Delsarte–Yudin and Cohn–Woo three-point bounds for 42 particles on the sphere S⁴ with the long-range repulsion −r

N = 42 classical particles lie on the unit sphere in ℝ⁵, and r is the chord between two. The energy E sums −r over all 861 pairs, and E₀ is its minimum.

Bounds are rounded outwards (lower ones down, upper ones up). The percentages that pairs and triples leave or close come from the printed bounds, and shares of the slack are rounded so that they add up.

With t = x·y = 1 − r²/2, a pair has f(t) = −(2 − 2t)^(1/2). The zonal polynomials of S⁴ are P₁ = t, P₂ = (5t² − 1)/4, P₃ = (7t³ − 3t)/4, P₄ = (21t⁴ − 14t² + 1)/8, P₅ = (33t⁵ − 30t³ + 5t)/8, P₆ = (429t⁶ − 495t⁴ + 135t² − 5)/64, … By the addition theorem, each structure factor S_k = 1 + (1/21) Σ_pairs P_k(t) is a sum of squares. For h = Σ c_k P_k,
E = 882 c₀ − 21 h(1) + Σ_pairs (f − h) + 21 Σ_(k≥1) c_k S_k,
so E₀ ≥ 882 c₀ − 21 h(1) if h ≤ f and c₁, c₂, … ≥ 0.

Where should h touch f? The uniform moments are ⟨t^j⟩ = 0, 1/5, 0, 3/35, 0, 1/21, … If S₁ to S_m vanished, a particle's 41 partners would have Σ t^j = 42⟨t^j⟩ − 1 = −1, 37/5, −1, 13/5, −1, 1, … up to j = m. Rule m, the Gauss or Radau quadrature for these sums, puts w partners at each root t of a polynomial. As f's derivatives are nonnegative, its Hermite interpolant there is an h ≤ f. Each has c_k ≥ 0, and proves E₀ ≥ 21 Σ w f. The last column is the rule's own 1 + Σ w P_(m+1)(t), which no real configuration can make negative. All entries are calculated from the unrounded t and w.
m | polynomial | t (w) | f(t) | lower bound | S_(m+1)
1 | 41t + 1 | −0.024 (41) | −1.431 | −1232.4 | −9.2
2 | (t + 1)(25t − 4) | −1 (6.52), 4/25 (34.48) | −2.000, −1.296 | −1212.32 | −9.4
3 | 45t² + 5t − 8 | −0.481 (19), 0.370 (22) | −1.721, −1.123 | −1205.34 | −3.1
4 | (t + 1)(28t² − 3t − 4) | −1 (1.71), −0.328 (21.47), 0.435 (17.82) | −2.000, −1.630, −1.063 | −1204.372 | −2.1
5 | 77t³ + 35t² − 23t − 5 | −0.740 (6.1), −0.186 (19.68), 0.471 (15.22) | −1.865, −1.540, −1.028 | −1204.1178 | 1.1
At m = 6, the rule has a root outside (−1, 1). Rule 5 has S₇ = 3.8, S₈ = 0.70, S₉ = −1.0, S₁₀ = 1.3, S₁₁ = 1.3. Imposing S_k ≥ 0 up to k = 20 gives −1204.1003.

For an explicit h of degree 5, round the nodes to −0.7, −0.7, −0.2, −0.2, 0.5, 0.5 (doubled where h is tangent). Calculated unrounded and shown to 7 decimals, f's divided differences are
order 0: −1.8439089, −1.8439089, −1.5491933, −1.5491933, −1, −1
order 1: 0.5423261, 0.5894311, 0.6454972, 0.7845619, 1
order 2: 0.0942099, 0.1121322, 0.1986638, 0.3077687
order 3: 0.0358446, 0.0721097, 0.1558641
order 4: 0.0302209, 0.0697953
order 5: 0.0329787
h = −1.8439089 + 0.5423261(t + 0.7) + 0.0942099(t + 0.7)² + 0.0358446(t + 0.7)²(t + 0.2) + 0.0302209(t + 0.7)²(t + 0.2)² + 0.0329787(t + 0.7)²(t + 0.2)²(t − 0.5)
= −1.4143358 + 0.7059271t + 0.1748393t² + 0.0965081t³ + 0.0730932t⁴ + 0.0329787t⁵
= −1.3731028 + 0.7551398 P₁ + 0.1788545 P₂ + 0.0722793 P₃ + 0.027845 P₄ + 0.0079948 P₅.
Here f − h = (t + 0.7)²(t + 0.2)²(t − 0.5)² f⁽⁶⁾(ξ)/720 ≥ 0, h(1) = −0.330989 and E₀ ≥ −1204.126.

Could real particles follow rule 5? Call its shells A, B, C. The polynomials ℓ_a = Σ ℓ_ak P_k that are 1 on shell a and 0 on the others are 0.1674 − 0.4254 P₁ + 1.1936 P₂, 0.4085 − 0.7372 P₁ − 2.1981 P₂, 0.4241 + 1.1626 P₁ + 1.0045 P₂. Sums of their products would be uniform averages, so a pair in shell c, at t, would carry 42 Σ ℓ_ak ℓ_bk P_k(t)/n_k − ℓ_a(1)δ_bc − ℓ_b(1)δ_ac triangles with the other sides a and b, where n_k = 1, 5, 14 counts harmonics. The table uses the unrounded t and ℓ, and takes each triangle on one of its sides.
ab on c | Gram determinant | count
AA on A | −1.451 | 0.036
AB on A | −0.333 | 0.035
AC on A | 0.199 | 5.025
BB on A | 0.332 | 9.921
BC on A | 0.326 | 9.727
CC on A | −0.32 | 0.469
BB on B | 0.883 | 8.216
BC on B | 0.741 | 7.394
CC on B | 0.438 | 4.814
CC on C | 0.543 | 7.808
The count is positive, although a negative determinant forbids the triangle, for AA on A, AB on A and CC on A.

For three distinct particles x, y, z let u = x·y, v = x·z, p = y·z − uv and q = (1 − u²)(1 − v²). The zonal polynomials of the azimuths about x become Q₀ = 1, Q₁ = p, Q₂ = (4p² − q)/3, Q₃ = 2p³ − pq, Q₄ = (16p⁴ − 12p²q + q²)/5, Q₅ = (16p⁵ − 16p³q + 3pq²)/3, … Averaged over triples, M_k[i, j] = 40⟨u^i v^j Q_k⟩ + ⟨u^(i+j) (1 − u²)^k⟩ is positive semidefinite, by the same addition theorem, and the Gram determinant requires q ≥ p². A semidefinite program adds this up to total degree D, and interval arithmetic verifies its bound.
D | moments | nearest shells t (w) with w > 0.06, uncertified | lower bound | seconds
10 | 66 | −0.78 (4.5), −0.39 (7.9), −0.11 (14), 0.48 (14.7) | no gain | 0.8
12 | 101 | −0.78 (4.4), −0.39 (7.6), −0.11 (14), 0.13 (0.4), 0.48 (14.6) | −1204.0993 | 2.6
14 | 146 | …, −0.56 (1.9), −0.31 (8.9), −0.09 (11.4), 0.39 (1.7), 0.48 (13.1) | −1204.0944 | 8.6
16 | 203 | …, −0.36 (6.8), −0.2 (8.3), −0.02 (6.5), 0.43 (3.9), 0.49 (10.7) | −1204.0882 | 12
At D = 16 the partners aren't all resolved into sharp shells. Each t is a group's mean, and the rms spread about the means is 0.02.

The best of 1000 numerical descents has, numerically, 11 kinds of site, with t from −0.913 to 0.577. Its verified energy gives −1204.0882 ≤ E₀ ≤ −1204.0447. Random positions average −1180.80, so the correlation energy (the amount that the upper bound saves) is 23.24. Pairs alone leave 0.24% of the correlation energy. Triples close 0% of that at D = 10, 1.8% at D = 12, 10.6% at D = 14 and 21.8% at D = 16, leaving 0.19%.

At D = 16 the gain over pairs (uncertified) falls to 90% without M₀, 20% without M₁, 27% without M₂, 32% without M₃, 73% without M₄ and 57% without M₅. It stays above 95% without q ≥ p². These tests don't cover the other constraints. S₁ to S₉ are 0, 0, 0, 0.0018, 0, 1.5, 3.0, 0.61, 0.11 in the relaxed optimum (where 0 means under 10⁻⁴) and 5.4×10⁻¹⁰, 3.0×10⁻⁵, 0.00081, 0.012, 0.026, 1.8, 2.6, 0.48, 0.42 in the trial. On the trial, the certificate's slack comes from penalized triangles (25%), M₃ (18%), M₂ (14%), M₄ (13%), M₅ (13%), M₀ (7%) and smaller terms (10%). No pair's slack can exceed the gap, so interval bounds on it show that a ground state has every r ≥ 0.2.